Pairing of 60 active spin-½ atoms in shells of a 2:1 oblate trap: quasi-spin bounds

Above one frozen level, the model keeps six levels at ε = 0, 1, 2, 3, 4, 5 (in model units), with room for Ω = 2, 4, 6, 9, 12, 16 time-reversed pairs. All 60 spin-½ atoms are paired (seniority 0). With p_j pairs in level j, and S₊ = Σ S_j₊ creating a pair in any state,
H = 2 p₂ + 4 p₃ + 6 p₄ + 8 p₅ + 10 p₆ − G S₊S₋, G = 0.25.
Bound the lowest energy E in this sector.

Bounds are rounded outwards (lower ones down, upper ones up), and the terms that go into them to the safe side. Gaps come from the printed numbers, unless stated otherwise.

The levels are quasi-spins 1, 2, 3, 9/2, 6, 8, with S_j₊S_j₋ = p_j(Ω_j − p_j + 1). The Fermi sea p = (2, 4, 6, 9, 9, 0) gives E ≤ 158 − 0.25·(2·1 + 4·1 + 6·1 + 9·1 + 9·4) = 143.75. The total quasi-spin is ≤ 49/2, so its Casimir gives S₊S₋ ≤ 30·20 = 600 and E ≥ 158 − 0.25·600 = 8. The state φ that attains 600 fills each level to 30/49, and has energy (30/49)·342 − 150 ≤ 59.4.

Pair vibrations (RPA). Close the lowest five levels, with 33 pairs and energy 182. Let b = S_j₋/√Ω_j above and S_j₊/√Ω_j below. Then b†b is at most the number of excitations and [b, b†] ≤ 1, so Bogoliubov's sum of squares for true bosons, if stable, still bounds H from below. Give the bosons the coupling 0.03, and bound the other 0.22 of G by the Casimir. The modes solve
2/z + 4/(z − 2) + 6/(z − 4) + 9/(z − 6) + 12/(z − 8) + 16/(10 − z) = 1/0.03.
At z = 8.84 the left side is at most 0.23 + 0.59 + 1.24 + 3.17 + 14.29 + 13.80 < 1/0.03, so this chemical potential is stable, and the roots below that are ≤ 0.06, 2.11, 4.17, 6.29 and 8.84. Their shifts from the closed levels give the zero-point energy, and the three missing pairs count at the chemical potential, so E ≥ 182 − 3·8.84 − (0.06 − 0) − (2.11 − 2) − (4.17 − 4) − (6.29 − 6) − (8.84 − 8) − 0.22·600 ≥ 22.0.

Cauchy–Schwarz. Here the hole ordering S₊S₋ = S₋S₊ + 11 does better. With weights w = 0.04, 0.08, 0.12, 0.18, 0.25, 0.33 of sum 1, S₋S₊ ≤ Σ S_j₋S_j₊/w_j, so H ≥ Σ f_j(p_j) − 2.75 with convex f_j:
f₁ = −(0.25/0.04)(p + 1)(2 − p), increments 0, 12.5
f₂ = 2 p − (0.25/0.08)(p + 1)(4 − p), increments −4.3, 2.0, 8.3, 14.5
f₃ = 4 p − (0.25/0.12)(p + 1)(6 − p), increments −4.3, −0.2, 4.0, 8.2, 12.3, 16.5
f₄ = 6 p − (0.25/0.18)(p + 1)(9 − p), increments −3.7, −0.9, 1.8, 4.6, …, 18.5
f₅ = 8 p − (0.25/0.25)(p + 1)(12 − p), increments −2.0, 0, 2.0, 4.0, …, 20.0
f₆ = 10 p − (0.25/0.33)(p + 1)(16 − p), increments −0.6, 0.9, 2.4, 3.9, …, 22.1
The 30 smallest increments end at 11.5 (next: 12.0) and give p = (1, 3, 4, 6, 7, 9), so E ≥ −12.5 − 6.5 − 4.84 + 6.83 + 16 + 36.96 − 2.75 ≥ 33.2.

Two-level pieces. Write H as a sum of five pieces, each with one step of the spectrum and a share of G, so that E is at least the sum of their minima. With q pairs above level k, a piece is tridiagonal in q, for two quasi-spins that Perron–Frobenius makes maximal.
k | piece | quasi-spins | q | lowest ≥
1 | 2 q − 0.0025 S₊S₋ | 1, 47/2 | 28 to 30 | 54.59
2 | 2 q − 0.035 S₊S₋ | 3, 43/2 | 24 to 30 | 29.49
3 | 2 q − 0.06 S₊S₋ | 6, 37/2 | 18 to 30 | 6.63
4 | 2 q − 0.075 S₊S₋ | 21/2, 14 | 9 to 28 | −13.81
5 | 2 q − 0.0775 S₊S₋ | 33/2, 8 | 0 to 16 | −29.76
Piece 1 has diagonal (54.595, 56.6175, 58.65) and off-diagonal −0.0025·(√1102, √1080). Shifted by −54.59, its pivots are 0.00500, 0.650, 4.0 > 0.
Piece 2 has diagonal (30.99, 33.025, 35.2, 37.515, 39.97, 42.565, 45.3) and off-diagonal −0.035·(√2850, √4680, √5508, √5376, √4350, √2520). Shifted by −29.49, its pivots are 1.50, 1.21, 0.962, 1.01, 3.98, 11.7, 16 > 0.
Summing all five, E ≥ 47.14.

Barta. No off-diagonal element of H is positive, so E is at least the least local energy Hψ/ψ of any ψ > 0. With the amplitude Π x_j^p_j on each placement of the 30 pairs, Hψ/ψ = Σ 2ε_j p_j − G[30 + (Σ p_j/x_j)(Σ (Ω_j − p_j) x_j)]. For x = 1, 0.891, 0.798, 0.688, 0.592, 0.49, the five lowest of the 9,555 fillings p and the highest are
(2, 4, 6, 2, 0, 16): 204 − 0.25·(30 + 49.569·11.92) ≥ 48.78
(2, 4, 0, 0, 8, 16): 232 − 0.25·(30 + 52.656·13.348) ≥ 48.78
(2, 4, 6, 9, 0, 9): 176 − 0.25·(30 + 45.457·10.534) ≥ 48.78
(0, 0, 0, 2, 12, 16): 268 − 0.25·(30 + 55.8304·15.168) ≥ 48.79
(2, 0, 0, 0, 12, 16): 256 − 0.25·(30 + 54.924·14.544) ≥ 48.79
(0, 0, 6, 9, 12, 3): 204 − 0.25·(30 + 46.993·11.934) ≥ 56.29
So E ≥ 48.78.

The projected BCS state (S₁₊ + 0.87 S₂₊ + 0.75 S₃₊ + 0.64 S₄₊ + 0.55 S₅₊ + 0.46 S₆₊)³⁰|0⟩/30! has a squared norm of about 1.07, the t³⁰ coefficient of (1 + t)² (1 + 0.7569 t)⁴ (1 + 0.5625 t)⁶ (1 + 0.4096 t)⁹ (1 + 0.3025 t)¹² (1 + 0.2116 t)¹⁶. It has ⟨p⟩ ≈ 1.65, 3.13, 4.36, 5.92, 7.02, 7.91 and, from unrounded values, Σ 2ε_j⟨p_j⟩ ≤ 194.5499 and ⟨S₊S₋⟩ ≥ 571.7566, so E ≤ 194.5499 − 0.25·571.7566 ≤ 51.611. Barta's least and greatest local energies Hψ/ψ for a converged ψ > 0 (9,555 components, 0.4 s) give 51.604 ≤ E ≤ 51.605, with ⟨p⟩ ≈ 1.65, 3.14, 4.37, 5.95, 6.98, 7.91. That upper bound is a gain of 92.145 on the sea, of which this projected state misses 0.0065%.

The column G = 0.25 gives the gap from each lower bound above to 51.605, as a share of that gain. The other two use their own gains, and retuned, unrounded bounds.
method | G = 0.0625 | G = 0.25 | G = 1 | time
Casimir | 397% | 47% | 10% | <1 ms
bosons | 191% | 32% | 7.2% | 0.2 s
Cauchy–Schwarz | 29% | 20% | 17% | 0.2 s
two-level pieces | 76% | 4.8% | 0.29% | 0.2 s
Barta | 62% | 3.1% | 0.18% | 0.1 s